Bounds on the spin states of a dimer of σ-bonded four-orbital ions with nine electrons

The cluster has eight orbitals and nine electrons, with model parameters in eV:
- ion A: orbitals σ, a, b and c at ε = 0; U = 1.5, J = 0.3
- ion B: orbitals σ, a, b and c at ε = −2; U = 1.5, J = 0.3
Each atom has Σ εᵢnᵢ + U Σ nᵢ↑nᵢ↓, plus Kanamori's (U − 5J/2)nᵢnⱼ − 2J Sᵢ·Sⱼ + J(c†ᵢ↑c†ᵢ↓cⱼ↓cⱼ↑ + h.c.) for each pair of its orbitals. The hopping −t Σσ (c†ᵢσ cⱼσ + h.c.) has t = 1.4 for A(σ)–B(σ).

E(S) is this finite model's lowest energy with total spin S, measured from 1.4 eV, the rounded minimum without hopping. Which spin is lowest, and how much of the Hilbert space does a proof need?

Bounds are rounded outwards (lower ones down, upper ones up, after a tiny safety margin that can shift even round values). Differences and percentages come from the printed numbers.

Write n(s) for an atom with n electrons and spin s. The atomic multiplets used below are
- A: 3(3/2) at 1.8; 3(1/2) at 2.7; 4(2) at 3.6; 4(1) at 4.8; 4(0) at 5.4; 5(3/2) at 7.8; 5(1/2) at 8.7
- B: 4(2) at −4.4; 4(1) at −3.2 and −2.6; 4(0) at −2.6 and −2; 5(3/2) at −2.2; 5(1/2) at −1.3; 6(1) at 0.6; 6(0) at 1.2

Sort the states of spin S into classes by the multiplet on each atom. If a state's parts have lengths xₖ, then ⟨H⟩ ≥ Σ fₖxₖ² − 2Σ τₖₗxₖxₗ, where fₖ is class k's atomic energy and τₖₗ, for l < k, is the norm of the hopping between two classes. So this comparison matrix's lowest eigenvalue bounds E(S) from below. H also conserves the parity of the electron count in each of {A(σ), B(σ)}, A(a), A(b), A(c), B(a), B(b) and B(c), so each parity sector can have its own matrix, and E(S) is at least the least of their bounds. Numerically a lowest state lies in (even, odd, odd, odd, odd, even, odd) for S = 1/2 and (odd, odd, odd, odd, odd, odd, odd) for S = 7/2. There the matrix has 13 classes for S = 1/2 and two classes for S = 7/2.

class | A B | f | τ to earlier rows, S = 1/2 | τ to earlier rows, S = 7/2 | x² at the bound, S = 1/2 | true weight
1 | 4(2) 5(3/2) | 0 | – | – | 0.365 | 0.551
2 | 3(3/2) 6(1) | 1 | 1.57 to 1 | no such state | 0.246 | 0.294
3 | 4(1) 5(3/2) | 1.2 | 0.404 to 2 | no such state | 0.065 | 0.013
4 | 3(1/2) 6(1) | 1.9 | 1.62 to 3 | no such state | 0.037 | <10⁻⁵
5 | 5(3/2) 4(2) | 2 | no such state | 1.40 to 1 | – | –
6 | 4(1) 5(1/2) | 2.1 | 1.14 to 2, 0.572 to 4 | no such state | 0.142 | 0.061
7 | 3(1/2) 6(0) | 2.5 | 1.71 to 6 | no such state | 0.029 | <10⁻⁵
8 | 4(0) 5(1/2) | 2.7 | 0.990 to 4, 0.990 to 7 | no such state | 0.016 | <10⁻⁵
9 | 5(3/2) 4(1) | 3.2 | 1.11 to 1, 0.286 to 3, 0.808 to 6 | no such state | 0.041 | 0.045
10 | 5(3/2) 4(1) | 3.8 | 1.11 to 1, 0.286 to 3, 0.808 to 6 | no such state | 0.033 | 0.036
11 | 5(1/2) 4(1) | 4.1 | 1.14 to 3, 0.404 to 6, 0.700 to 8 | no such state | 0.008 | <10⁻⁵
12 | 5(1/2) 4(0) | 4.7 | 1.21 to 6, 0.700 to 8 | no such state | 0.007 | <10⁻⁵
13 | 5(1/2) 4(1) | 4.7 | 1.14 to 3, 0.404 to 6, 0.700 to 8 | no such state | 0.006 | <10⁻⁵
14 | 5(1/2) 4(0) | 5.3 | 1.21 to 6, 0.700 to 8 | no such state | 0.005 | <10⁻⁵

With their entries unrounded, the matrices' lowest eigenvalues are at least −1.985 and −0.721. Next, keep all states below a cut in f. Alone they give an upper bound. Keeping their coupling to the rest, whose own block is replaced by floors from its comparison matrix, gives a lower bound. For S = 1/2 the cuts keep 4, 756 and 1880 of 2352 states. The last row is a verified diagonalization, and the others took 58 s in all.

method | E(1/2) | E(3/2) | E(5/2) | E(7/2)
classes by charge alone | ≥ −2.438 | ≥ −2.421 | ≥ −2.239 | ≥ −0.721
classes by multiplet | ≥ −4.302 | ≥ −4.161 | ≥ −2.643 | ≥ −0.721
classes by multiplet and parity | ≥ −1.985 | ≥ −2.217 | ≥ −1.631 | ≥ −0.721
cut at 1 eV | [−1.985, 0.001] | [−2.217, 0.001] | [−1.631, 0.001] | [−0.721, 0.001]
cut at 3 eV | [−1.745, −1.313] | [−1.705, −1.272] | [−1.631, −1.194] | [−0.721, −0.720]
cut at 6 eV | [−1.745, −1.744] | [−1.705, −1.704] | [−1.631, −1.630] | [−0.721, −0.720]
all states | [−1.7446, −1.7445] | [−1.7045, −1.7044] | [−1.6306, −1.6305] | [−0.7205, −0.7204]

For S = 1/2 the multiplet bound in the sector shown misses the last row's upper end by 0.2405 eV, or 14% of |E(1/2)|, which measures the gain from hopping. Making the true state's couplings between classes all negative changes nothing, so the slack comes from its parts not attaining the norms and floors. Finer classes needn't help: for S = 1/2, 3/2 and 5/2, splitting the charge classes by multiplet lowers the bound. The ground state is a doublet, and the quartet is 40.0 to 40.2 meV higher. Given its upper bound, the rows down to the cut at 3 eV already exclude the other spins shown. Comparing the bounds by multiplet and parity with each other would wrongly favour S = 3/2. Successive intervals from S = 1/2 are in the ratio 1 : 1.84 : 22.70, where a Heisenberg coupling gives 1 : 5/3 : 7/3 and pure double exchange gives equal ones.

With every hopping scaled, the bound by multiplet and parity and a numerical eigenvector give these brackets.

factor | E(1/2) | E(3/2) | E(5/2) | E(7/2) | width/|E(1/2)|
0.25 | [−0.18103, −0.18034] | [−0.1567, −0.1542] | [−0.10335, −0.10334] | [−0.05949, −0.05948] | 0.38%
0.5 | [−0.626, −0.606] | [−0.628, −0.561] | [−0.46799, −0.46798] | [−0.22066, −0.22065] | 3.3%
1.5 | [−3.863, −3.021] | [−4.057, −2.991] | [−2.93761, −2.93760] | [−1.32595, −1.32594] | 28%
2 | [−6.115, −4.351] | [−5.960, −4.327] | [−4.28611, −4.28610] | [−1.97322, −1.97321] | 41%